Gap of a frustration-free condensate with 3 modes

N bosons with annihilators a, b, c have the Hamiltonian H/N, where H = 2B₁†B₁ + 3B₂†B₂ + B₃†B₃ + 2B₄†B₄ + 2B₅†B₅ + B₆†B₆ and
B₁ = a² − ac
B₂ = ab − 2c²
B₃ = 4ac − b²
B₄ = 2ac − bc
B₅ = b² − 4c²
B₆ = bc − 2c²
Bound the least nonzero level Δ as N → ∞.

All bounds are rounded outwards (lower ones down, upper ones up). The percentage width comes from the printed bounds.

H is a sum of positive terms hᵢⱼ, one for each pair of particles. On monomials in the creation operators it acts by differentiation, and is an integer matrix. Two particles: H = [[4,0,−2,0,0,0], [0,3,0,0,0,−12], [−4,0,26,−8,−4,0], [0,0,−4,6,0,−16], [0,0,−4,0,3,−4], [0,−6,0,−16,−2,96]] on a²,ab,ac,b²,bc,c². So a pair term has norm at most 99.581.

Upper bounds. A condensate φ on which every B vanishes has zero energy. Move one boson to an eigenvector of the weighted sum of ∇B∇Bᵀ/|φ|². That state is an eigenstate of H/N up to an error of order 1/√N, so each nonzero eigenvalue x is at least Δ. For example, by amplitudes a:b:c,
1:2:1 has [[19,−7,−5], [−7,27,−47], [−5,−47,99]]/3, x(3x² − 145x + 928) = 0, so Δ ≤ (145 − √9889)/6 ≤ 7.593.

Lower bounds. H² sums products of pair terms that coincide (≥ 0), share one particle (T) or are disjoint (R ≥ 0). If T + tR ≥ κH for n particles and some fixed t, averaging over the n-subsets of N particles gives T + tR(n − 3)/(N − 3) ≥ κH(N − 2)/(n − 2). For large N the left side is at most H², so Δ ≥ κ/(n − 2). For n = 3, κ is the least generalized eigenvalue away from the zero mode. On the class of connected states on which H acts:
a³,a²b,a²c,ab²,abc,ac²,b³,b²c,bc²,c³: H = [[12,0,−4,0,0,0,0,0,0,0], [0,10,0,0,−2,−12,0,0,0,0], [−12,0,56,−8,−4,−4,0,0,0,0], [0,0,−8,12,0,−16,0,0,−12,0], [0,−4,−8,0,32,−4,−24,−8,0,−36], [0,−12,−4,−16,−2,148,0,−8,−8,0], [0,0,0,0,−4,0,18,0,−16,0], [0,0,0,0,−4,−8,0,12,−4,−48], [0,0,0,−12,0,−8,−48,−4,102,−12], [0,0,0,0,−6,0,0,−16,−4,288]], T = [[120,0,−152,16,8,16,0,0,0,0], [0,66,64,0,−24,−700,0,96,96,72], [−456,64,1808,−224,−228,−696,96,48,112,144], [48,0,−224,122,16,−800,0,128,−52,144], [48,−48,−456,32,570,−180,−432,296,400,−7572], [48,−700,−696,−800,−90,11440,432,−976,−1544,120], [0,0,32,0,−72,144,216,0,−288,336], [0,96,48,128,148,−976,0,634,100,−9312], [0,96,112,−52,200,−1544,−864,100,1826,−3300], [0,24,48,48,−1262,40,336,−3104,−1100,55320]], κ = −8.615
That proves nothing.

Lower bounds on Δ as n grows. Knabe's version uses only the n-particle gap ε and the pair term's norm, and the other columns are κ/(n − 2):
n | largest matrix | gap ε of H ≥ | Knabe (ε − 99.581)/(n − 2) | t = 0 | t = 1 | t = 100 | seconds
3 | 10 | 8.374 | none | fails (≈ −8.6) | fails (≈ −8.6) | fails (≈ −8.6) | 0.02
4 | 15 | 15.78 | none | fails (≈ −4.6) | fails (≈ −3.4) | 6.59 | 0.02
5 | 21 | 23.67 | none | fails (≈ −2.4) | fails (≈ −0.40) | 7.22 | 0.02
7 | 36 | 40.05 | none | fails (≈ −0.039) | 2.85 | 7.45 | 0.03
10 | 66 | 63.86 | none | 1.77 | 4.88 | 7.522 | 0.04
15 | 136 | 102.3 | 0.209 | 3.17 | 6.06 | 7.553 | 0.09
25 | 351 | 178.5 | 3.43 | 4.24 | 6.77 | 7.572 | 0.7

So 7.572 ≤ Δ ≤ 7.593, a width of 0.28% of the upper bound. A worst state (uncertified) at n = 25, t = 100 has mean composition 19:65:16%, against 17:67:17% (100% in all before rounding) for the best condensate above.